Twelve strictly correlated electrons in a super-Gaussian cloud with a dome-shaped core

In continuous three-dimensional space, twelve electrons have a density ρ that is the sum of a part ∝ (1 − r²/4)^(3/2) for r < 2, holding 1, and a part ∝ exp(−r³/125), holding 11. Pairs at distance d repel with w = 1/d. V is the least mean repulsion of any plan, a joint distribution of the 12 positions with density ρ.

Bounds on V are rounded outwards (lower ones down, upper ones up), and percentages come from the printed numbers unless stated otherwise. Each ⟨1/r⟩_k is rounded up.

A simple plan puts electron k in the k-th concentric shell of unit charge, in a random direction. By Newton's theorem it sees the inner ones as central charges, so V ≤ Σ(k − 1)⟨1/r⟩_k ≤ 1·0.553 + 2·0.383 + 3·0.316 + 4·0.276 + 5·0.248 + 6·0.227 + 7·0.208 + 8·0.192 + 9·0.176 + 10·0.159 + 11·0.136 ≤ 13.7.

Upper bounds. The mean number N(r) within r is 1, 2, … at r = 1.44, 2.28, 2.93, 3.41, 3.84, 4.23, 4.62, 5.02, 5.46, 5.97, 6.69. Cut ρ into 2400 thin shells of equal weight, deal them into 200 equally likely configurations, optimize each one's angles and rotate it at random. Placing electrons at N(r) = t, 1 + t, 2 + t, … for 0 < t < 1 gives V ≤ 11.7014, the zigzag t, 2 − t, 2 + t, 4 − t, 4 + t, … gives 11.6704, and annealing the deal gives 11.6679 (10 s).

Lower bounds. Suppose w ≥ g = u(r) + u(r′) + Σ_{l≤L} K_l(r, r′) P_l(cos θ) at all radii and mutual angles θ, where each kernel K_l is positive semidefinite. Summed over all pairs and self-pairs, its term is a sum of squared multipole moments, which average at least those of ρ (zero for l > 0). So V ≥ 11∫ρu + ½∬ρρK₀ − ½Σ∫ρK_l(r, r). A semidefinite program finds g in 20 radial splines, and interval arithmetic checks it everywhere, lowering it slightly where needed. Gaps to the best plan are relative to its repulsion:
L | unknowns | V ≥ | gap | time | g at r = r′ = 4.2
0 | 210 | 8.7357 | 25% | 5 s | 0.119
1 | 420 | 11.1266 | 4.6% | 11 s | 0.168 + 0.071 cos θ
2 | 630 | 11.5272 | 1.2% | 12 s | 0.183 + 0.094 cos θ + 0.030 P₂
3 | 840 | 11.6510 | 0.14% | 12 s | 0.192 + 0.111 cos θ + 0.050 P₂ + 0.016 P₃
4 | 1050 | 11.6527 | 0.13% | 18 s | 0.194 + 0.115 cos θ + 0.055 P₂ + 0.019 P₃ + 0.002 P₄
6 | 1470 | 11.6532 | 0.13% | 25 s | 0.194 + 0.114 cos θ + 0.054 P₂ + 0.019 P₃ + 0.002 P₄
Terms of g under 0.0005 in size are left out.

So 11.6532 ≤ V ≤ 11.6679. What follows is uncertified. In the best plan, multipole fluctuations account for 4% of the unrounded gap (l = 1), 10% (l = 2), 9% (l = 3) and 7% (l = 4). The rest is any other l, w − g on the plan's pairs, and discretization.

The bound's derivative approximates the Kantorovich potential v = δV/δρ; a trap −v would balance the repulsion. The last three columns are averages over the best plan, for an electron at r and for the count within r:
r | N(r) | ρ | v − v(7.9) | r² × outward force | distance to nearest neighbour | count's variance
0.76 | 0.20 | 0.10 | 1.67 | 0.09 | 2.8 | 0.16
1.2 | 0.66 | 0.073 | 1.58 | 0.31 | 2.8 | 0.22
2.1 | 1.79 | 0.020 | 1.35 | 1.25 | 2.8 | 0.17
2.9 | 2.95 | 0.017 | 1.12 | 2.50 | 3.2 | 0.08
3.5 | 4.19 | 0.015 | 0.943 | 3.54 | 3.4 | 0.34
4 | 5.41 | 0.013 | 0.802 | 4.41 | 4.0 | 0.55
4.5 | 6.69 | 0.010 | 0.669 | 5.23 | 4.0 | 0.37
4.9 | 7.71 | 0.0082 | 0.569 | 5.82 | 4.3 | 0.39
5.5 | 9.09 | 0.0056 | 0.430 | 6.65 | 4.6 | 0.30
6.1 | 10.21 | 0.0034 | 0.304 | 7.40 | 4.8 | 0.23
7.1 | 11.37 | 0.0012 | 0.123 | 8.36 | 5.5 | 0.44
7.9 | 11.79 | 0.00041 | 0 | 8.91 | 6.2 | 0.19

How closely the rounded series for g follow w at r = r′ = 4.2 (rounded and not yet lowered, they can slightly exceed it):
θ | w | L = 1 | L = 2 | L = 4 | L = 6
15° | 0.912 | 0.237 | 0.301 | 0.371 | 0.369
30° | 0.460 | 0.229 | 0.283 | 0.334 | 0.333
45° | 0.311 | 0.218 | 0.257 | 0.285 | 0.284
60° | 0.238 | 0.204 | 0.226 | 0.236 | 0.235
75° | 0.196 | 0.186 | 0.195 | 0.196 | 0.196
90° | 0.168 | 0.168 | 0.168 | 0.167 | 0.168
105° | 0.150 | 0.150 | 0.147 | 0.149 | 0.150
120° | 0.137 | 0.133 | 0.132 | 0.137 | 0.138
150° | 0.123 | 0.107 | 0.120 | 0.123 | 0.123
180° | 0.119 | 0.097 | 0.119 | 0.117 | 0.117

Each program's dual is a relaxed pair distribution. In any plan 12 + 2⟨Σ_{i<j} P_l(cos θ)⟩ is a mean square, but these distributions need to keep it nonnegative only for l ≤ L:
l | L = 1 | L = 2 | L = 4 | L = 6 | plan
1 | 0.3 | 0.04 | 0.1 | 0.1 | 0.1
2 | −50 | 1.9 | 1.4 | 1.5 | 2.1
3 | 27 | −39 | 2.8 | 2.7 | 2.2
4 | 54 | 59 | 1.5 | 1.6 | 2.5
5 | −6 | 0.6 | 33 | 32 | 33
6 | −17 | 34 | 13 | 17 | 16

Some of the plan's configurations, as radii and angles from the outermost, with their repulsion before rounding:
9.1 at 0°, 7.0 at 157°, 5.4 at 105°, 5.1 at 84°, 5.1 at 83°, 3.8 at 58°, 3.8 at 58°, 3.4 at 132°, 3.4 at 131°, 2.8 at 31°, 2.3 at 117°, 0.60 at 84°: repulsion 11.5
7.7 at 0°, 6.3 at 163°, 5.8 at 77°, 5.0 at 119°, 4.8 at 71°, 4.4 at 125°, 4.1 at 61°, 3.8 at 61°, 3.0 at 112°, 2.6 at 118°, 2.0 at 25°, 0.88 at 123°: repulsion 11.7
7.0 at 0°, 6.6 at 160°, 5.6 at 74°, 5.1 at 122°, 4.8 at 124°, 4.4 at 67°, 4.2 at 64°, 3.8 at 64°, 3.0 at 113°, 2.8 at 117°, 1.7 at 23°, 1.1 at 132°: repulsion 11.7
6.7 at 0°, 6.6 at 156°, 5.4 at 71°, 5.3 at 123°, 5.0 at 126°, 4.5 at 68°, 4.1 at 63°, 3.8 at 66°, 3.0 at 110°, 2.7 at 118°, 1.6 at 19°, 1.2 at 134°: repulsion 11.7
6.5 at 0°, 6.0 at 155°, 5.9 at 121°, 5.5 at 72°, 4.8 at 129°, 4.8 at 71°, 4.1 at 61°, 3.6 at 69°, 3.3 at 100°, 2.4 at 119°, 1.5 at 18°, 1.4 at 136°: repulsion 11.7